Concavity in a coupling for hard-core bosons on a graph of five sites and five bonds

The bonds ⟨ij⟩ are 1–2, 2–3, 2–4, 2–5, 4–5. N bosons, at most one to a site, have H = Σ [V nᵢnⱼ − t(bᵢ†bⱼ + bⱼ†bᵢ)]. Bound the lowest eigenvalue E(V) over the whole range given, and at its midpoint the ground-state mean O of dH/dV, which is Σ nᵢnⱼ.
  (a) N = 2; t = 1 on 1–2, 2–3 and 3 elsewhere; −4 ≤ V ≤ 0
  (b) N = 2; t = 1; −4 ≤ V ≤ 0
  (c) N = 2; t = 2 on 4–5, 3 on 1–2, 2–3 and 1 elsewhere; −2 ≤ V ≤ 0
  (d) N = 2; t = 3; −7 ≤ V ≤ −1

Bounds are rounded outwards (lower ones down, upper ones up). Percentages come from the rounded numbers as printed.

(a) No off-diagonal element is positive, so by Perron–Frobenius some ground state is nonnegative and has every symmetry. Up to the site permutations (1 3) and (4 5), the amplitudes (with their weights) are ψ₁ on 11000 (2), ψ₂ on 10100 (1), ψ₃ on 10010 (4), ψ₄ on 01010 (2), ψ₅ on 00011 (1). The weight w counts the configurations that share an amplitude. H is symmetric for the squared norm Σ wψ², and ⟨H⟩ = Σ wψ(Hψ)/Σ wψ². On the amplitudes, H acts as
  (Hψ)₁ = Vψ₁ − ψ₂ − 6ψ₃
  (Hψ)₂ = −2ψ₁
  (Hψ)₃ = −3ψ₁ − 3ψ₃ − ψ₄
  (Hψ)₄ = −2ψ₃ + (−3 + V)ψ₄ − 3ψ₅
  (Hψ)₅ = −6ψ₄ + Vψ₅

For any positive ψ, the lowest level is a weighted average of the entry-by-entry ratios Hψ/ψ, as the overlap of ψ with that nonnegative ground state shows. So the least ratio is a lower bound (Barta). Barta's bound at the two ends:
  at V = −4, ψ = (14, 3, 14, 60, 57) gives Hψ = (−143, −28, −144, −619, −588) and E ≥ −619/60 ≥ −10.32
  at V = 0, ψ = (18, 6, 20, 27, 23) gives Hψ = (−126, −36, −141, −190, −162) and E ≥ −7.05
A minimum of linear functions is concave, so in between E lies above the chord through these bounds: E ≥ −7.05 + 0.8175V.

The trial state (5, 1, 5, 13, 12) gives
  E ≤ [−310 − 10 − 860 − 2210 − 936 + (50 + 338 + 144)V]/(50 + 1 + 100 + 338 + 144) = (−4326 + 532V)/633,
so −8.685 ≤ E(−2) ≤ −8.51. The midpoint's ground state is a trial state at both ends, so E(midpoint ± s) ≤ E(midpoint) ± sO. Thus (−7.05 + 8.51)/2 ≤ O ≤ (−8.51 + 10.32)/2, or 0.730 ≤ O ≤ 0.905. Numerically (uncertified) E(−2) ≈ −8.517 and O ≈ 0.844, so the range is 21% of |O|.

(b) Now
  (Hψ)₁ = Vψ₁ − ψ₂ − 2ψ₃
  (Hψ)₂ = −2ψ₁
  (Hψ)₃ = −ψ₁ − ψ₃ − ψ₄
  (Hψ)₄ = −2ψ₃ + (−1 + V)ψ₄ − ψ₅
  (Hψ)₅ = −2ψ₄ + Vψ₅

Barta's bound at the two ends:
  at V = −4, ψ = (9, 3, 9, 39, 34) gives Hψ = (−57, −18, −57, −247, −214) and E ≥ −19/3 ≥ −6.34
  at V = 0, ψ = (17, 11, 21, 28, 18) gives Hψ = (−53, −34, −66, −88, −56) and E ≥ −22/7 ≥ −3.15
The chord gives E ≥ −3.15 + 0.7975V.

The trial state (5, 2, 5, 13, 10) gives
  E ≤ [−120 − 20 − 460 − 858 − 260 + (50 + 338 + 100)V]/(50 + 4 + 100 + 338 + 100) = (−1718 + 488V)/592,
so −4.745 ≤ E(−2) ≤ −4.55. The ends then give (−3.15 + 4.55)/2 ≤ O ≤ (−4.55 + 6.34)/2, or 0.700 ≤ O ≤ 0.895. Numerically E(−2) ≈ −4.552 and O ≈ 0.824, so the range is 24% of |O|.

(c) Now
  (Hψ)₁ = Vψ₁ − 3ψ₂ − 2ψ₃
  (Hψ)₂ = −6ψ₁
  (Hψ)₃ = −ψ₁ − 2ψ₃ − 3ψ₄
  (Hψ)₄ = −6ψ₃ + (−2 + V)ψ₄ − ψ₅
  (Hψ)₅ = −2ψ₄ + Vψ₅

Barta's bound at the two ends:
  at V = −2, ψ = (18, 14, 31, 54, 19) gives Hψ = (−140, −108, −242, −421, −146) and E ≥ −242/31 ≥ −7.81
  at V = 0, ψ = (11, 10, 21, 29, 9) gives Hψ = (−72, −66, −140, −193, −58) and E ≥ −20/3 ≥ −6.67
The chord gives E ≥ −6.67 + 0.57V.

The trial state (5, 4, 9, 14, 5) gives
  E ≤ [−300 − 120 − 2340 − 2436 − 140 + (50 + 392 + 25)V]/(50 + 16 + 324 + 392 + 25) = (−5336 + 467V)/807,
so −7.240 ≤ E(−1) ≤ −7.19. The ends then give (−6.67 + 7.19) ≤ O ≤ (−7.19 + 7.81), or 0.520 ≤ O ≤ 0.620. Numerically E(−1) ≈ −7.193 and O ≈ 0.573, so the range is 17% of |O|.

(d) Now
  (Hψ)₁ = Vψ₁ − 3ψ₂ − 6ψ₃
  (Hψ)₂ = −6ψ₁
  (Hψ)₃ = −3ψ₁ − 3ψ₃ − 3ψ₄
  (Hψ)₄ = −6ψ₃ + (−3 + V)ψ₄ − 3ψ₅
  (Hψ)₅ = −6ψ₄ + Vψ₅

Barta's bound at the two ends:
  at V = −7, ψ = (18, 8, 18, 51, 41) gives Hψ = (−258, −108, −261, −741, −593) and E ≥ −247/17 ≥ −14.53
  at V = −1, ψ = (5, 3, 6, 9, 6) gives Hψ = (−50, −30, −60, −90, −60) and E ≥ −10
The chord gives E ≥ −9.245 + 0.755V.

The trial state (6, 3, 7, 15, 11) gives
  E ≤ [−612 − 108 − 2352 − 3600 − 990 + (72 + 450 + 121)V]/(72 + 9 + 196 + 450 + 121) = (−7662 + 643V)/848,
so −12.265 ≤ E(−4) ≤ −12.06. The ends then give (−10 + 12.06)/3 ≤ O ≤ (−12.06 + 14.53)/3, or 0.686 ≤ O ≤ 0.824. Numerically E(−4) ≈ −12.071 and O ≈ 0.756, so the range is 18% of |O|.